Ground-state bootstrap of two coupled Kerr oscillators

Bosonic modes a and b have, with no cut-off on the number of quanta,
  H = a†²a² + a†a + 0.5b†²b² − b†b − 2(a†b† + ab) + 0.25(a†b + b†a).
Bound its lowest eigenvalue E₀ on both sides.

Bounds, including derived ones, are rounded outwards (lower ones down, upper ones up). Widths and growth factors come from the printed numbers.

Means are taken in a ground state, averaged over (a, b) → (−a, −b) and complex conjugation, so they are real. The equations of motion are
  [a, H] = 2a†a² + a − 2b† + 0.25b
  [b, H] = b†b² − 2a† + 0.25a − b
Stationarity, ⟨[O, H]⟩ = 0, gives
  O = a²: 4⟨a†a³⟩ + 4⟨a²⟩ + 0.5⟨ab⟩ − 4⟨b†a⟩ = 0
  O = a†b: −2⟨a†b†a²⟩ + ⟨b†²ab⟩ − 2⟨a²⟩ + 0.25⟨a†a⟩ − 2⟨b†a⟩ + 2⟨b²⟩ − 0.25⟨b†b⟩ = 0
  O = ab: 2⟨a†a²b⟩ + ⟨b†ab²⟩ + 0.25⟨a²⟩ − 2⟨a†a⟩ + 0.25⟨b²⟩ − 2⟨b†b⟩ − 2 = 0
  O = b²: 2⟨b†b³⟩ + 0.5⟨ab⟩ − 4⟨b†a⟩ − ⟨b²⟩ = 0
No operator lowers the ground energy, so ⟨O†[H, O]⟩ ≥ 0:
  O = a: −2⟨a†²a²⟩ − ⟨a†a⟩ + 2⟨ab⟩ − 0.25⟨b†a⟩ ≥ 0
  O = a†: 2⟨a†²a²⟩ + 5⟨a†a⟩ − 2⟨ab⟩ + 0.25⟨b†a⟩ + 1 ≥ 0
  O = b: −⟨b†²b²⟩ + 2⟨ab⟩ − 0.25⟨b†a⟩ + ⟨b†b⟩ ≥ 0
  O = b†: ⟨b†²b²⟩ − 2⟨ab⟩ + 0.25⟨b†a⟩ + ⟨b†b⟩ − 1 ≥ 0
  O = a†a: 2⟨ab⟩ − 0.25⟨b†a⟩ ≥ 0
  O = a†b: 2⟨a†²b†a²b⟩ − ⟨a†b†²ab²⟩ + 2⟨a†a²b⟩ − 0.25⟨a†b†a²⟩ + 6⟨a†b†ab⟩ − 2⟨b†ab²⟩ + 0.25⟨b†²ab⟩ − ⟨b†²b²⟩ + 4⟨ab⟩ − 0.25⟨b†a⟩ + 2⟨b†b⟩ ≥ 0

For a short certificate, H equals −6.8 + Σ v†Gv, where the positive pivots of G's Gaussian elimination show that it is a sum of squares:
  v = (ab, a², b†b, b†a, a†a, 1), G = [0.689, 0.001, 0, 0, 0.235, −1.844; 0.001, 0.607, 0, −0.235, 0, 0.15; 0, 0, 0.5, 0, −0.39095, −0.9065; 0, −0.235, 0, 0.0929, −0.001, −0.054; 0.235, 0, −0.39095, −0.001, 0.393, 0.06725; −1.844, 0.15, −0.9065, −0.054, 0.06725, 6.7194], pivots ≈ 0.69, 0.61, 0.50, 0.0019, 0.0065, 0.075
    v†Gv = a†²a² + 0.5b†²b² + 0.15(a†² + a²) + 0.6204a†a − 1.844(a†b† + ab) − 0.054(a†b + b†a) − 1.313b†b + 6.7194
  v = (b, a, a†), G = [0.313, 0.304, −0.156; 0.304, 0.299, −0.15; −0.156, −0.15, 0.0806], pivots ≈ 0.31, 0.0037, 0.0022
    v†Gv = −0.15(a†² + a²) + 0.3796a†a − 0.156(a†b† + ab) + 0.304(a†b + b†a) + 0.313b†b + 0.0806
So E₀ ≥ −6.8.

By themselves, squares O†O with O above degree 2 add nothing, since their leading terms can't cancel. They count in the rows that impose both ⟨O†O⟩ ≥ 0 and ⟨O†[H, O]⟩ ≥ 0. The table has the least and greatest ⟨H⟩ that the constraints allow, for all O up to a degree, from exactly checked semidefinite duals. The width between them is relative to 1.48, the best upper bound's gain over the best coherent state, whose energy is about −4.533.

constraints | free moments | lower | upper | width | seconds
squares only | 25 | −6.113 | none | — | 0.03
both, degree 2 | 35 | −6.111 | −3.13 | 2.0 | 0.09
both, degree 3 | 76 | −6.083 | −5.91 | 0.12 | 0.6
both, degree 4 | 138 | −6.074 | −5.997 | 0.052 | 7
both, degree 5 | 225 | −6.01442151 | −6.0127 | 0.0012 | 57

A trial state with 30 oscillator states a mode gives E₀ ≤ −6.01442145. With constraints left out at degree 4, each bound's distance from the opposite end of the best interval, [−6.01442151, −6.01442145], grows by the factor in brackets:

restriction | lower | upper
O above degree 2 only annihilates | −6.097 (×1.4) | −5.11 (×52)
O above degree 2 has at most one creation operator | −6.076 (×1.0) | −5.932 (×4.7)
no O above degree 2 mixes modes | −6.084 (×1.2) | −4.65 (×78)
⟨O†[H, O]⟩ ≥ 0 only to degree 3, stationarity kept | −6.075 (×1.0) | −5.996 (×1.1)
⟨O†O⟩ only to degree 3 | −6.076 (×1.0) | −5.972 (×2.4)

With ⟨H⟩ at most the trial state's energy, the constraints bound other means, beside uncertified values.

mean of | certified at degree 4 | an optimum with squares only
a†a | [1.26, 1.38] | 1.32
b†b | [2.63, 2.99] | 2.82
a†²a² | [1.20, 1.37] | 1.25
a†² + a² | [−1.47, −1.29] | −1.35
a†b + b†a | [−2.46, −2.15] | −2.30
a†b† + ab | [4.128, 4.198] | 4.17
a†b†ab | [4.30, 4.45] | 4.40

The best coherent state, rounded to a = −1.1i and b = 1.6i, gives E₀ ≤ −4.529. On the Fock states |0, 1⟩, |1, 2⟩, |1, 4⟩, |2, 3⟩, |3, 4⟩,
  H = [−1, −2√2, 0, 0, 0; −2√2, 0, 0, −2√6, 0; 0, 0, 3, 0.5√2, 0; 0, −2√6, 0.5√2, 4, −4√3; 0, 0, 0, −4√3, 11],
and the vector (0.63, 1, −0.06, 0.75, 0.32) gives E₀ ≤ −5.47. The ratio ⟨a†²a²⟩/⟨a†a⟩² is in [0.63, 0.87], so the number distribution is narrower than Poisson's. The covariance of a†a and b†b is positive, in [0.17, 1.14].